Partition function of an Ising spin glass on a 2×6 patch of the triangular lattice

Spins σ = ±1 on sites a to l have H = −ΣJσσ′ over 21 bonds.
J = 1: ag, ah, bc, bh, dj, ef, fl, ij
J = −1: cd, de, dk, el, gh
J = 3: ci
J = −3: ab, bi, cj, ek, hi, jk, kl
Bound ln Z at kT = 3.

Bounds are rounded outwards (lower ones down, upper ones up), and the gaps between them come from the printed numbers.

As a trial state, keep only the tree ab, bi, ci, cj, dj, ek, fl, gh, hi, jk, kl. Correlations multiply along it, with t₁ = tanh(1/3) = 0.3215 and t₃ = tanh(1) = 0.7616, so the other bonds' J⟨σσ⟩ are: ag via bih, t₁t₃³; ah via bi, −t₃³; bc via i, −t₃²; bh via i, t₃²; cd via j, t₁t₃; de via jk, −t₁t₃²; dk via j, t₁t₃; ef via kl, t₁t₃²; el via k, −t₃²; ij via c, −t₃². Gibbs–Bogoliubov adds (2t₁t₃ − 2t₃² − t₃³ + t₁t₃³)/T to 12 ln 2 + 8 ln cosh(1) + 3 ln cosh(1/3), so ln Z ≥ 11.628. Retuning the tree's correlations gives 11.795, with ci moving most, to 0.45.

If a random tree contains each bond with probability ρ, then H is the mean of tree models with couplings J/ρ, and convexity bounds ln Z from above. With the two trees
ag, ah, bc, bi, cd, de, ef, el, hi, ij, jk
ab, bh, ci, cj, dj, dk, ek, fl, gh, hi, kl
equally likely, ln Z ≤ 12 ln 2 + (7/2) ln cosh(2) + (13/2) ln cosh(2/3) + ln cosh(1) ≤ 14.738. Weighting all spanning trees by Π|J| makes ρ = |J| times the effective resistance: it runs from about 0.27 on bh to about 0.77 on jk. The unrounded values give 14.421.

Any n sites can hold Σρ ≤ n − 1, and within that limit the best ρ evens out |J|/ρ. Taking the densest part each time, and then contracting it, gives the bonds among a, b, c, h, i, j, with Σ|J| = 19 for five tree bonds; then cd, de, dj, dk, ek, el, jk, kl, with Σ|J| = 14 for four tree bonds; then ag, ef, fl, gh, with Σ|J| = 4 for two tree bonds. So ln Z ≤ 12 ln 2 + 5 ln cosh(19/15) + 4 ln cosh(7/6) + 2 ln cosh(2/3) ≤ 14.247, whatever the signs.

Splitting Z by the relative signs of some spins merges them into one, which feels the sum of their fields. Each line bounds one branch's ln Z with its own best ρ, after any constant ΣJσσ′/T among the merged spins.
c = i: field −2b − d − 3h − 2j; 1 + 11 ln 2 + 2 ln cosh(7/6) + 3 ln cosh(10/9) + 3 ln cosh(1) + 2 ln cosh(2/3) ≤ 13.036
c = −i: field 4b − d + 3h − 4j; −1 + 11 ln 2 + 4 ln cosh(4/3) + 4 ln cosh(7/6) + 2 ln cosh(2/3) ≤ 12.134
c = i = a: field −5b − d + g − 2h − 2j; 1 + 10 ln 2 + ln cosh(5/3) + 2 ln cosh(7/6) + 4 ln cosh(1) + 2 ln cosh(2/3) ≤ 12.2223
c = i = −a: field b − d − g − 4h − 2j; 1 + 10 ln 2 + ln cosh(4/3) + 2 ln cosh(7/6) + 3 ln cosh(1) + 3 ln cosh(2/3) ≤ 11.6948
c = −i = a: field b − d + g + 4h − 4j; −1 + 10 ln 2 + 2 ln cosh(4/3) + 4 ln cosh(7/6) + 3 ln cosh(2/3) ≤ 10.2330
c = −i = −a: field 7b − d − g + 2h − 4j; −1 + 10 ln 2 + ln cosh(7/3) + ln cosh(4/3) + 4 ln cosh(7/6) + ln cosh(1) + 2 ln cosh(2/3) ≤ 11.4015
The table sums Z over these branches and those of further splits, giving each its own retuned tree for the lower bound. The spins are picked greedily for the upper bound, in an untimed search. Gaps are relative to ln Z − 12 ln 2, which by enumeration is 3.651.
spins merged | ln Z ≥ | ln Z ≤ | gap | time
ci | 11.826 | 13.377 | 42% | 0.1 s
cia | 11.854 | 12.996 | 31% | 0.2 s
ciah | 11.854 | 12.869 | 28% | 0.4 s
ciahk | 11.893 | 12.797 | 25% | 0.6 s
ciahke | 11.933 | 12.070 | 3.8% | 0.9 s
ciahkef | 11.956 | 11.994 | 1.0% | 1 s
ciahkefd | 11.968 | 11.969 | 0.027% | 0.3 s

Of ten rings of 3 bonds, abh, agh, bci, cij, dek, efl and ekl are frustrated; of nine rings of 4 bonds, abih, bcih, cdji and dekj are frustrated. Enumeration gives the levels −27 (×2), −25 (×2), −23 (×10), −21 (×28), … and ln Z = 11.969. Bethe's choice ρ = 1 gives 12.497, which the bounds already show to be too high. At other temperatures, without branching, ln Z is bounded as follows.
T | tree ≥ | exact | reweighted ≤
12 | 8.56 | 8.60 | 8.76
6 | 9.28 | 9.37 | 10.02
3/2 | 19.28 | 19.39 | 25.57
3/4 | 36.78 | 36.79 | 50.04